Local energies for the quantum dimer model on a graph of ten sites and 18 bonds

The bonds ⟨ij⟩ are 1–2, 1–3, 2–3, 2–4, 2–5, 3–5, 3–6, 4–5, 4–7, 4–8, 5–6, 5–8, 5–9, 6–9, 7–8, 7–10, 8–9, 8–10. The states are the coverings of all sites by disjoint bonds. Each way of re-pairing two dimers has amplitude −t, and adds v to the energy of the covering that allows it. Enclose the lowest eigenvalue E₀ for
  (a) t = 3; v = 2
  (b) t = 1; v = 0

Bounds are rounded outwards (lower ones down, upper ones up). Percentages come from the rounded numbers as printed.

(a) No off-diagonal element is positive, so by Perron–Frobenius some ground state is nonnegative and has every symmetry. The amplitudes are ψ₁ on [1–2 3–5 4–7 6–9 8–10], ψ₂ on [1–2 3–5 4–8 6–9 7–10], ψ₃ on [1–2 3–6 4–5 7–10 8–9], ψ₄ on [1–2 3–6 4–7 5–9 8–10], ψ₅ on [1–2 3–6 4–8 5–9 7–10], ψ₆ on [1–3 2–4 5–6 7–10 8–9], ψ₇ on [1–3 2–4 5–8 6–9 7–10], ψ₈ on [1–3 2–5 4–7 6–9 8–10], ψ₉ on [1–3 2–5 4–8 6–9 7–10]. On the amplitudes, H acts as
  (Hψ)₁ = 6ψ₁ − 3ψ₂ − 3ψ₄ − 3ψ₈
  (Hψ)₂ = −3ψ₁ + 6ψ₂ − 3ψ₅ − 3ψ₉
  (Hψ)₃ = 2ψ₃ − 3ψ₅
  (Hψ)₄ = −3ψ₁ + 4ψ₄ − 3ψ₅
  (Hψ)₅ = −3ψ₂ − 3ψ₃ − 3ψ₄ + 6ψ₅
  (Hψ)₆ = 2ψ₆ − 3ψ₇
  (Hψ)₇ = −3ψ₆ + 4ψ₇ − 3ψ₉
  (Hψ)₈ = −3ψ₁ + 4ψ₈ − 3ψ₉
  (Hψ)₉ = −3ψ₂ − 3ψ₇ − 3ψ₈ + 6ψ₉
The row sums are −3, −3, −1, −2, −3, −1, −2, −2, −3, so E₀ ≥ −3 (Gershgorin).

For any positive ψ, the lowest level is a weighted average of the entry-by-entry ratios Hψ/ψ, as the overlap of ψ with that nonnegative ground state shows. So the least ratio is a lower bound (Barta), while ⟨H⟩ is an upper bound. ψ = (11, 11, 7, 10, 10, 5, 7, 10, 10) gives Hψ = (−27, −27, −16, −23, −24, −11, −17, −23, −24), with ratios of about −2.45, −2.45, −2.29, −2.3, −2.4, −2.2, −2.43, −2.3, −2.4. The least gives E₀ ≥ −27/11 ≥ −2.4546, and ⟨H⟩ = (−297 − 297 − 112 − 230 − 240 − 55 − 119 − 230 − 240)/(121 + 121 + 49 + 100 + 100 + 25 + 49 + 100 + 100) = −364/153 ≤ −2.3790.

ψ = (83, 84, 52, 74, 75, 36, 52, 74, 75) gives Hψ = (−198, −195, −121, −178, −180, −84, −125, −178, −180), with ratios of about −2.39, −2.32, −2.33, −2.41, −2.4, −2.33, −2.40, −2.41, −2.4. The least gives E₀ ≥ −89/37 ≥ −2.4055, and ⟨H⟩ = (−16434 − 16380 − 6292 − 13172 − 13500 − 3024 − 6500 − 13172 − 13500)/(6889 + 7056 + 2704 + 5476 + 5625 + 1296 + 2704 + 5476 + 5625) ≤ −2.3797.

Hence −2.4055 ≤ E₀ ≤ −2.3797, a gap of 0.59% of the trial energy's depth below the best unsymmetrized configuration (at 2). Numerically (uncertified) E₀ ≈ −2.3799, so the lower bound has over 99% of the slack.

(b) Now
  (Hψ)₁ = −ψ₂ − ψ₄ − ψ₈
  (Hψ)₂ = −ψ₁ − ψ₅ − ψ₉
  (Hψ)₃ = −ψ₅
  (Hψ)₄ = −ψ₁ − ψ₅
  (Hψ)₅ = −ψ₂ − ψ₃ − ψ₄
  (Hψ)₆ = −ψ₇
  (Hψ)₇ = −ψ₆ − ψ₉
  (Hψ)₈ = −ψ₁ − ψ₉
  (Hψ)₉ = −ψ₂ − ψ₇ − ψ₈
The row sums are −3, −3, −1, −2, −3, −1, −2, −2, −3, so E₀ ≥ −3.

ψ = (4, 5, 2, 3, 4, 1, 2, 3, 4) gives Hψ = (−11, −12, −4, −8, −10, −2, −5, −8, −10), with ratios of about −2.75, −2.4, −2, −2.67, −2.5, −2, −2.5, −2.67, −2.5. The least gives E₀ ≥ −11/4 = −2.75, and ⟨H⟩ = (−44 − 60 − 8 − 24 − 40 − 2 − 10 − 24 − 40)/(16 + 25 + 4 + 9 + 16 + 1 + 4 + 9 + 16) = −2.52.

ψ = (18, 19, 6, 13, 15, 4, 8, 14, 16) gives Hψ = (−46, −49, −15, −33, −38, −8, −20, −34, −41), with ratios of about −2.56, −2.58, −2.5, −2.54, −2.53, −2, −2.5, −2.43, −2.56. The least gives E₀ ≥ −49/19 ≥ −2.5790, and ⟨H⟩ = (−828 − 931 − 90 − 429 − 570 − 32 − 160 − 476 − 656)/(324 + 361 + 36 + 169 + 225 + 16 + 64 + 196 + 256) = −4172/1647 ≤ −2.5330.

Hence −2.5790 ≤ E₀ ≤ −2.5330, a gap of 1.8% of the trial energy's depth below the best unsymmetrized configuration (at 0). Numerically E₀ ≈ −2.5353, so the lower bound has 95% of the slack.